Casimir inequalities for the spin-½ Heisenberg chain of linked pentagons

Each cell n ∈ ℤ has spins aₙ, bₙ, cₙ, dₙ and fₙ of length ½ (ħ = 1), and

H = Σₙ [4 (aₙ·bₙ + bₙ·dₙ + dₙ·fₙ + aₙ·cₙ + cₙ·fₙ) + 3 fₙ·aₙ₊₁].

Bound the ground-state energy per cell, e, in exact rationals by adding angular momenta.

Bounds and percentage ranges are rounded outwards (lower ends down, upper ends up), but a fraction's decimal after ≈ is rounded to the nearest. The gap and percentages come from the printed bounds.

Averaged over n, let x = ⟨aₙ·bₙ + dₙ·fₙ⟩/2, y = ⟨bₙ·dₙ⟩, z = ⟨aₙ·cₙ + cₙ·fₙ⟩/2 and u = ⟨fₙ·aₙ₊₁⟩, so that e = 8x + 4y + 8z + 3u. A block here is two groups of spins, with one coupling inside each and one between them. The pairs in a group of total length A add up to [A(A + 1) − Σs(s + 1)]/2, and groups of lengths A ≥ B have a scalar product in [−B(A + 1), AB]. A block's lowest level, averaged over its images under the lattice's symmetries, is a linear inequality on the means, and a linear program combines these.

Single bonds give x ≥ −3/4, y ≥ −3/4, z ≥ −3/4 and u ≥ −3/4, so e ≥ −6 − 3 − 6 − 9/4 = −69/4 = −17.25.

Blocks of three spins:
- b₁·(a₁ + d₁) ≥ −½×(1 + 1), so x + y ≥ −1 (the last optimum had −3/2).
- a₁·(b₁ + c₁) ≥ −½×(1 + 1), so x + z ≥ −1 (was −3/2).
- c₁·(a₁ + f₁) ≥ −½×(1 + 1), so z ≥ −1/2 (was −3/4).
- f₁·(c₁ + a₂) ≥ −½×(1 + 1), so z + u ≥ −1 (was −3/2).
Then e = 4(x + y) + 4(x + z) + z + 3(z + u) ≥ −4 − 4 − 1/2 − 3 = −23/2 = −11.5. An optimal point is x = −1/2, y = −1/2, z = −1/2, u = −1/2.

Blocks of four spins:
- f₁·(c₁ + d₁ + a₂) ≥ −½×(3/2 + 1), so x + z + u ≥ −5/4 (was −3/2).
Then e = 4(x + y) + (x + z) + 3(x + z + u) + 4z ≥ −4 − 1 − 15/4 − 2 = −43/4 = −10.75. An optimal point is x = −1/2, y = −1/2, z = −1/2, u = −1/4. Such blocks of five or six gain nothing in x, y, z and u alone.

Bring in the uncoupled p = ⟨bₙ·cₙ + cₙ·dₙ⟩/2 and q = ⟨aₙ·dₙ + bₙ·fₙ⟩/2, which must cancel in the end:
- With a₁ + c₁ + d₁ of length ½ or 3/2, 3 b₁·(a₁ + c₁ + d₁) + a₁·c₁ + a₁·d₁ + c₁·d₁ is at least −9/4 − 3/4 = −3 or −15/4 + 3/4 = −3, so 3x + 3y + z + 4p + q ≥ −3.
- With b₁ + c₁ + d₁ of length ½ or 3/2, (a₁ + f₁)·(b₁ + c₁ + d₁) + b₁·c₁ + b₁·d₁ + c₁·d₁ is at least −1 − 3/4 = −7/4 or −5/2 + 3/4 = −7/4, so 2x + y + 2z + 2p + 2q ≥ −7/4.
- (a₁ + b₁ + d₁)² ≥ 3/4 (spin ½ or more) puts its three pairs' sum at or above (3/4 − 3×3/4)/2, so x + y + q ≥ −3/4.
- With a₁ + c₁ of length 0 or 1, −2 d₁·(a₁ + c₁) + a₁·c₁ is at least 0 − 3/4 = −3/4 or −1 + 1/4 = −3/4, so z − 2p − 2q ≥ −3/4.
Then e = (7/15)(3x + 3y + z + 4p + q) + (6/5)(2x + y + 2z + 2p + 2q) + (7/5)(x + y + q) + (14/5)(x + z + u) + (1/5)(z + u) + (32/15)(z − 2p − 2q) ≥ −7/5 − 21/10 − 21/20 − 7/2 − 1/5 − 8/5 = −197/20 = −9.85. An optimal point is x = −1/4, y = −13/20, z = −9/20, u = −11/20, p = 0, q = 3/20.

Bring in the uncoupled r = ⟨aₙ·fₙ⟩, which must cancel in the end:
- (a₁ + b₁ + c₁ + d₁ + f₁)² ≥ 3/4 (spin ½ or more) puts its ten pairs' sum at or above (3/4 − 5×3/4)/2, so 2x + y + 2z + 2p + 2q + r ≥ −3/2.
- With a₁ + b₁ of length 0 or 1, −2 f₁·(a₁ + b₁) + a₁·b₁ is at least 0 − 3/4 = −3/4 or −1 + 1/4 = −3/4, so x − 2q − 2r ≥ −3/4.
Then e = (1/6)(3x + 3y + z + 4p + q) + (3/2)(2x + y + 2z + 2p + 2q + r) + 2(x + y + q) + (7/4)(x + z + u) + (3/4)(x − 2q − 2r) + (5/4)(z + u) + (11/6)(z − 2p − 2q) ≥ −1/2 − 9/4 − 3/2 − 35/16 − 9/16 − 5/4 − 11/8 = −77/8 = −9.625. An optimal point is x = −1/4, y = −11/16, z = −3/8, u = −5/8, p = 0, q = 3/16, r = 1/16.

All two-group blocks of up to six among seven consecutive spins (ordered a₁, b₁, c₁, d₁, f₁, a₂, …), with 18 unknowns, give e ≥ −75/8 = −9.375 from 7 inequalities, a separate certificate that is not printed. The uncoupled p, q and r were picked with hindsight, by trying subsets of the means in this program's certificate.

From above, take products of blocks in which two groups at full length are coupled to their least total spin. The projection theorem gives the moments, and a bond between blocks has their product. Periods of 1 and 2 cells were searched.
- Single spins, repeated every cell: point a₁, c₁, d₁ up and b₁, f₁ down. Then x = −1/4, y = −1/4, z = (1/4 − 1/4)/2 = 0 and u = −1/4, so e ≤ −15/4 = −3.75.
- Pairs, repeated every two cells: couple a₁ with c₁ to a singlet, so that ⟨a₁·c₁⟩ = −3/4; likewise b₁ with d₁; likewise f₁ with a₂; likewise b₂ with d₂; likewise c₂ with f₂. Then x = 0, y = −3/4, z = (−2×3/4 + 2×0)/4 = −3/8 and u = (−3/4 + 0)/2 = −3/8, so e ≤ −57/8 = −7.125.
- Up to five spins, repeated every two cells: couple a₁ + f₁ (spin 1) with c₁ to total spin ½, pointing up, so that, for example, ⟨a₁·c₁⟩ = −1/2, ⟨aᶻ₁⟩ = 1/3 and ⟨cᶻ₁⟩ = −1/6; likewise a₂ + f₂ with c₂, pointing down; couple b₁ with d₁ to a singlet, so that ⟨b₁·d₁⟩ = −3/4; likewise b₂ with d₂. Then x = 0, y = −3/4, z = −1/2 and u = −1/9, so e ≤ −22/3 ≈ −7.3333.

Numerically, locally translation-invariant density matrices on 11 spins certify e ≥ −8.519 (0.6 s for the best cluster tried), and a matrix-product state of bond dimension 32 certifies e ≤ −8.415 (1 s). The gap between the rational bounds −75/8 (from all two-group blocks) and −22/3 is 2.04, about 24% of |e| ≈ 8.415. By the numerical bounds, the rational lower bound's own error is 41 to 48% of that gap.

The matrix-product state has x = −0.1500, y = −0.6751, z = −0.4169, u = −0.3935, p = −0.0105, q = 0.1131 and r = 0.1348 (uncertified). Its excess over −77/8 is the sum of each inequality's slack times its multiplier:

inequality | slack | multiplier | product
3x + 3y + z + 4p + q ≥ −3 | 0.1789 | 1/6 | 0.0298
2x + y + 2z + 2p + 2q + r ≥ −3/2 | 0.0311 | 3/2 | 0.0467
x + y + q ≥ −3/4 | 0.0380 | 2 | 0.0760
x + z + u ≥ −5/4 | 0.2896 | 7/4 | 0.5068
x − 2q − 2r ≥ −3/4 | 0.1042 | 3/4 | 0.0782
z + u ≥ −1 | 0.1896 | 5/4 | 0.2370
z − 2p − 2q ≥ −3/4 | 0.1279 | 11/6 | 0.2345

These products, from the rounded means, add up to 1.2090.

With coupling J on the u bonds, e = 8x + 4y + 8z + Ju. Leaving out the uncoupled pairs, the inequalities above give:

J | optimal x, y, z, u | e ≥
0 to 4 | −1/2, −1/2, −1/2, −1/4 | −10 − (1/4)J
4 to 8 | −1/4, −3/4, −1/2, −1/2 | −9 − (1/2)J
8 to 16 | −1/4, −3/4, −1/4, −3/4 | −7 − (3/4)J